Bose–Hubbard model on the diamond lattice at filling 2

Each site of the infinite diamond lattice holds any number of bosons, n = b†b. A site has 4 neighbours.
H = −Σ_⟨ij⟩ K_ij + Σ u_i, with K_ij = b_i†b_j + h.c. and u = 4n(n − 1).
Bound e, the lowest energy per site at mean density ⟨n⟩ = 2.

Bounds and percentage ranges are rounded outwards (lower ends down, upper ends up). Gaps and other percentages come from the printed numbers.

Anderson's bound writes H as a sum of overlapping cluster Hamiltonians h, each at least its lowest level. A chemical potential handles the density: replacing u by v = u − 7n shifts e by −14. Each h conserves N = Σ n, so small N can be diagonalized (levels at or near the minimum are rounded down, to certified floors). For the tail of large N, h is bounded by a sum of one-site floors, since ±K_ij ≤ n_i + n_j.
A bond has h = −K₁₂ + ¼(v₁ + v₂). On |2, 2⟩, |3, 1⟩, |4, 0⟩ (symmetrized) it is [−3, −2√3, 0; −2√3, −1, −2; 0, −2, 5]. For N = 0…5 the lowest levels are 0, −2.75, −4.736, −5.714, −5.7446, −4.786. For whole n the floor is n² − 3.75n ≥ 2n − 8.25 on each end, so h ≥ 2N − 16.5, which is at least −4.5 from N = 6 on. So e ≥ 14 + 2 × (−5.7446) ≥ 2.510.

For the star of bonds around a site, let h be 0.6u − 5.64n at the centre, plus the mean of 0.4u − 2.99n − 2K over its 4 neighbours. For N = 0…15 the lowest levels are 0, −5.837, −8.001, −9.515, −10.758, −11.787, −12.61, −13.222, −13.626, −13.83, −13.836, −13.643, −13.251, −12.663, −11.879, −10.9. For whole n the floor is 2.4n² − 10.04n ≥ 1.2n − 12.88 on the centre and 0.4n² − 1.6475n ≥ 1.2n − 4.99 on each of 4 tips, so h ≥ 1.2N − 32.84, which is at least −13.64 from N = 16 on. The stars add up to H with u replaced by u − 8.63n, so e ≥ 17.26 − 13.836 ≥ 3.424.

Trial states bound e from above. The best Gutzwiller product of one-site states that was found has probabilities P(0), P(1), … ≈ 0.014, 0.237, 0.512, 0.211, 0.025, 0.001, <0.001, … with |⟨b⟩| = 1.28. From its unrounded amplitudes, on-site energy 10.458 and hopping −6.523 give e ≤ 3.935. Products of clusters of 2 sites, holding 1/4 of the bonds, give 3.899. Those of 4 sites, holding 3/8 of the bonds, give 3.879.

In the table, a cluster's bonds first have equal weights within a class, each with its share of its ends. Then each u, n and bond gets its own weight. The chemical potential is optimized for every entry. Sectors up to the listed N are certified one by one, on symmetric states, which hold the lowest level by Perron–Frobenius. A double star is a bond and every bond that touches it. An asterisk means that the tail's floor is reached, so a higher N could do better. Gaps from the reweighted bounds to 3.879 are relative to T = 6.55, the size of the hopping energy in the cluster product.
clusters | sites | N ≤ | states in the largest sector | e ≥ (equal) | e ≥ (reweighted) | gap | seconds
bonds | 2 | 24 | 13 | 2.510 | 2.510 | 21% | 0.08
stars | 5 | 15 | 295 | 3.406 | 3.424 | 6.9% | 0.6
hexagons | 6 | 18 | 2920 | 3.365 | 3.365 | 7.8% | 0.7
double stars | 8 | 23 | 56805 | 3.432* | 3.496* | 5.8% | 32

For the double stars, leaving the weights of n, of u or of the bonds unoptimized gives 3.495, 3.494 or 3.484. With all weights free, also making equivalent sites agree on every P(n) up to n = 5 gives 3.506. Thus 3.506 ≤ e ≤ 3.879, and the Gutzwiller bound is too high by 0.85% to 6.6% of T.

With the hopping scaled by s, using reweighted stars:
s | e ≥ | Gutzwiller e ≤ | its largest |⟨b⟩|
1/4 | 7.693 | 7.948 | 0.71
1/2 | 6.577 | 6.937 | 1.14
3/4 | 5.073 | 5.514 | 1.23
5/4 | 1.694 | 2.266 | 1.30
3/2 | −0.087 | 0.537 | 1.32
2 | −3.750 | −3.040 | 1.35
As e is concave in s, the true hopping energy at s = 1 is at least (−3.75 − 3.879)/1 = −7.629 and at most (3.879 − 6.577)/0.5 = −5.396.